He⁺ in a spherical cavity with a screening cloud: hypervirial bounds

In atomic units, H = −½∇² − 2/r + 0.25 − (1/432)r² acts in the 3D continuum region r < 6, with ψ = 0 at r = 6. The terms after the first two are the potential of a uniform cloud of charge −1 that fills the ball. Use moments of the density to locate E, the lowest level with ℓ = 2, and its force on the wall at r = R = 6, meaning −∂E/∂R at fixed potential. Levels are counted within that sector.

Bounds, including intermediate ones, are rounded outwards (lower ones down, upper ones up), and the e at which the search starts is rounded down. Gaps come from the printed numbers.

With r = 6x and e = 72E, u = r × (radial function) obeys −u″ + Qu = eu, where Q = 6/x² − 24/x + 18 − 6x². Let ∫u² dx = 1 and w = u′(1)². For g(0) = 0, the commutator with g∂ + ∂g gives ⟨Dg⟩ = g(1)w, where Dg = ½g‴ + 2(e − Q)g′ − Q′g. So
  g = x: w = 2e + 24⟨1/x⟩ − 36 + 24⟨x²⟩
  g = x²: w = 4e⟨x⟩ − 12⟨1/x⟩ + 72 − 72⟨x⟩ + 36⟨x³⟩
  g = x³: w = 6e⟨x²⟩ − 21 + 120⟨x⟩ − 108⟨x²⟩ + 48⟨x⁴⟩
  g = x⁴: w = 8e⟨x³⟩ − 24⟨x⟩ + 168⟨x²⟩ − 144⟨x³⟩ + 60⟨x⁵⟩
  g = x⁵: w = 10e⟨x⁴⟩ − 18⟨x²⟩ + 216⟨x³⟩ − 180⟨x⁴⟩ + 72⟨x⁶⟩
  g = x⁶: w = 12e⟨x⁵⟩ + 264⟨x⁴⟩ − 216⟨x⁵⟩ + 84⟨x⁷⟩
  g = x⁷: w = 14e⟨x⁶⟩ + 33⟨x⁴⟩ + 312⟨x⁵⟩ − 252⟨x⁶⟩ + 96⟨x⁸⟩
  g = x⁸: w = 16e⟨x⁷⟩ + 84⟨x⁵⟩ + 360⟨x⁶⟩ − 288⟨x⁷⟩ + 108⟨x⁹⟩
If Dg > 0 inside and g(1) ≤ 0, the two sides have opposite signs, so no level has that e. Dg is linear in e, so checking two energies excludes all between. The windows below are placed knowing the levels, from local-energy bounds.

The terms 0.25 − (1/432)r² are at least 1/6. Removing the wall at r = 6 lowers every level, to the Coulomb level n = 2 + 1 = 3, so E ≥ −2²/(2·3²) + 1/6 ≥ −0.05556. The search therefore starts at e = −5.

g = x − 3x² + 2x³ has g(1) = 0 and
  x·Dg = e(2x − 12x² + 12x³) + 60 − 294x + 456x² − 192x³ − 108x⁴ + 96x⁵.
At e = −5 that is 60 − 304x + 516x² − 252x³ − 108x⁴ + 96x⁵, which stays above 1.7 on 0 < x < 1, coming closest near x = 0.51.
At e = −2 that is 60 − 298x + 480x² − 216x³ − 108x⁴ + 96x⁵, which stays above 0.21 on 0 < x < 1, coming closest near x = 0.52.
This excludes −5 ≤ e ≤ −2.

g = x + 2x² − 13x³ + 12x⁴ − 2x⁶ has g(1) = 0 and
  x·Dg = e(2x + 8x² − 78x³ + 96x⁴ − 24x⁶) + 381x − 1992x² + 3444x³ − 1656x⁴ − 1152x⁵ + 1152x⁶ − 168x⁸.
At e = −2 that is 377x − 2008x² + 3600x³ − 1848x⁴ − 1152x⁵ + 1200x⁶ − 168x⁸, which stays above 0.9x on 0 < x < 1, coming closest near x = 1.
At e = 0 that is 381x − 1992x² + 3444x³ − 1656x⁴ − 1152x⁵ + 1152x⁶ − 168x⁸, which stays above 1.4x on 0 < x < 1, coming closest near x = 0.52.
This excludes −2 ≤ e ≤ 0.

g = x + 51x³ − 702x⁴ + 2428x⁵ − 3562x⁶ + 2388x⁷ − 604x⁸ has g(1) = 0 and
  x·Dg = e(2x + 306x³ − 5616x⁴ + 24280x⁵ − 42744x⁶ + 33432x⁷ − 9664x⁸) + 24 − 1107x + 22968x² − 167124x³ + 625536x⁴ − 1296156x⁵ + 1421592x⁶ − 644400x⁷ − 125256x⁸ + 229248x⁹ − 65232x¹⁰.
At e = 19 that is 24 − 1069x + 22968x² − 161310x³ + 518832x⁴ − 834836x⁵ + 609456x⁶ − 9192x⁷ − 308872x⁸ + 229248x⁹ − 65232x¹⁰, which stays above 0.85 on 0 < x < 1, coming closest near x = 0.75.
At e = 22 that is 24 − 1063x + 22968x² − 160392x³ + 501984x⁴ − 761996x⁵ + 481224x⁶ + 91104x⁷ − 337864x⁸ + 229248x⁹ − 65232x¹⁰, which stays above 2.8 on 0 < x < 1, coming closest near x = 0.35.
This excludes 19 ≤ e ≤ 22.

Local-energy bounds show that the lowest level is the only one between e = 0 and 19, with the next Δ ≈ 40.6 higher. For each degree of g, linear programs extend chains of excluded windows inwards from those two values until the steps become small, each aimed part of the way to the known level and checked exactly. On what is left, any g with g(1) = 1 puts w between the extremes of Dg.
degree | new windows | e ≥ | e ≤ | gap/Δ | w ≥ | w ≤ | seconds
4 | 0 | 0 | 19 | 0.47 | 16 | 60 | 0.07
6 | 1 | 0 | 19 | 0.47 | 18 | 60 | 0.1
8 | 14 | 6.4 | 10.5 | 0.10 | 30.9 | 40.1 | 0.4
10 | 14 | 6.81 | 6.97 | 0.0039 | 31.77 | 32.12 | 0.5
12 | 11 | 6.860 | 6.910 | 0.0012 | 31.88 | 32.00 | 0.5
14 | 16 | 6.8981 | 6.8996 | 3.7e-5 | 31.9665 | 31.9698 | 0.9
The best of these give 0.095806 ≤ E ≤ 0.095828, and the force w/(2R³) = w/432 lies between 0.0739965 and 0.0740042.

The eigenfunction has e ≈ 6.90, ⟨1/x⟩ ≈ 1.902, ⟨x⟩ ≈ 0.5751 and ⟨x²⟩ ≈ 0.3548 (uncertified), so the first relation reads w ≈ 13.80 + 45.65 − 36.00 + 8.52 ≈ 32.0.